Casimir inequalities for a spin-(1, ½) Heisenberg strip with two sites, one triangle and one square per cell

Each cell n ∈ ℤ has spins aₙ and bₙ of lengths 1 and ½ (ħ = 1), and

H = Σₙ [−2 (aₙ·bₙ + aₙ·bₙ₊₁ + bₙ·aₙ₊₂) + aₙ·aₙ₊₁].

Bound the ground-state energy per cell, e, in exact rationals by adding angular momenta.

Bounds and percentage ranges are rounded outwards (lower ends down, upper ends up). The gap and percentages come from the printed bounds.

Averaged over n, let x = ⟨aₙ·bₙ⟩, y = ⟨aₙ·aₙ₊₁⟩, z = ⟨aₙ·bₙ₊₁⟩ and u = ⟨bₙ·aₙ₊₂⟩, so that e = −2x + y − 2z − 2u. A block here is two groups of spins, with one coupling inside each and one between them. The pairs in a group of total length A add up to [A(A + 1) − Σs(s + 1)]/2, and groups of lengths A ≥ B have a scalar product in [−B(A + 1), AB]. A block's lowest level is a linear inequality on the means, and a linear program combines these.

Single bonds give x ≤ 1/2, y ≥ −2, z ≤ 1/2 and u ≤ 1/2, so e ≥ −1 − 2 − 1 − 1 = −5.

Blocks of three spins:
- With a₁ + a₂ of length 0, 1 or 2, −2 b₂·(a₁ + a₂) + a₁·a₂ is at least 0 − 2 = −2, −1 − 1 = −2 or −2 + 1 = −1, so −2x + y − 2z ≥ −2 (the last optimum had −4).
Then e = (−2x + y − 2z) − 2u ≥ −2 − 1 = −3. An optimal point is x = −1/4, y = −3/2, z = 1/2, u = 1/2. Such blocks of four, five or six gain nothing in x, y, z and u alone.

All two-group blocks of up to six among seven consecutive spins (ordered a₁, b₁, a₂, …), with 12 unknowns, stay at −3.

From above, take products of blocks in which two groups at full length are coupled to their least total spin. The projection theorem gives the moments, and a bond between blocks has their product. Periods of 1, 2, 3 and 4 cells were searched.
- Single spins, repeated every cell: point a₁, b₁ up. Then x = 1/2, y = 1, z = 1/2 and u = 1/2, so e ≤ −2.
- Pairs: nothing lower was found.
- Up to four spins, repeated every three cells: couple a₁ + b₁ + a₃ (spin 5/2) with a₂ to total spin 3/2, pointing up, so that, for example, ⟨b₁·a₂⟩ = −7/10, ⟨a₁·a₂⟩ = −7/5, ⟨bᶻ₁⟩ = 21/50, ⟨aᶻ₁⟩ = 21/25 and ⟨aᶻ₂⟩ = −3/5; point b₂ up and b₃ down. Then x = (1/2 − 3/10 − 21/50)/3 = −11/150, y = (−2×7/5 + 441/625)/3 = −1309/1875, z = (21/50 + 3/10 + 441/1250)/3 = 447/1250 and u = (1/2 + 21/50 + 3/10)/3 = 61/150, so e ≤ −52/25 = −2.08.

Numerically, locally translation-invariant density matrices on 9 spins certify e ≥ −2.757 (1 s for the best cluster tried), and a matrix-product state of bond dimension 32 certifies e ≤ −2.677 (1 s). The gap between the rational bounds −3 and −52/25 is 0.920, about 34% of |e| ≈ 2.677. By the numerical bounds, the rational lower bound's own error is 26 to 36% of that gap.

The matrix-product state has x = 0.130, y = −1.004, z = 0.232 and u = 0.475 (uncertified). Its excess over −3 is the sum of each inequality's slack times its multiplier:

inequality | slack | multiplier | product
−2x + y − 2z ≥ −2 | 0.272 | 1 | 0.272
u ≤ 1/2 | 0.025 | 2 | 0.050

These products, from the rounded means, add up to 0.322.

With coupling J on the x, z and u bonds, e = Jx + y + Jz + Ju. Other blocks then matter too:
- With a₁ + a₂ of length 0, 1 or 2, −4 b₂·(a₁ + a₂) + a₁·a₂ is at least 0 − 2 = −2, −2 − 1 = −3 or −4 + 1 = −3, so −4x + y − 4z ≥ −3.
- a₂·(a₁ + a₃) ≥ −1×(2 + 1), so y ≥ −3/2.

J | optimal x, y, z, u | e ≥
−4 to −2 | 0, −1, 1/2, 1/2 | −1 + J
−2 to 0 | −1/4, −3/2, 1/2, 1/2 | −3/2 + (3/4)J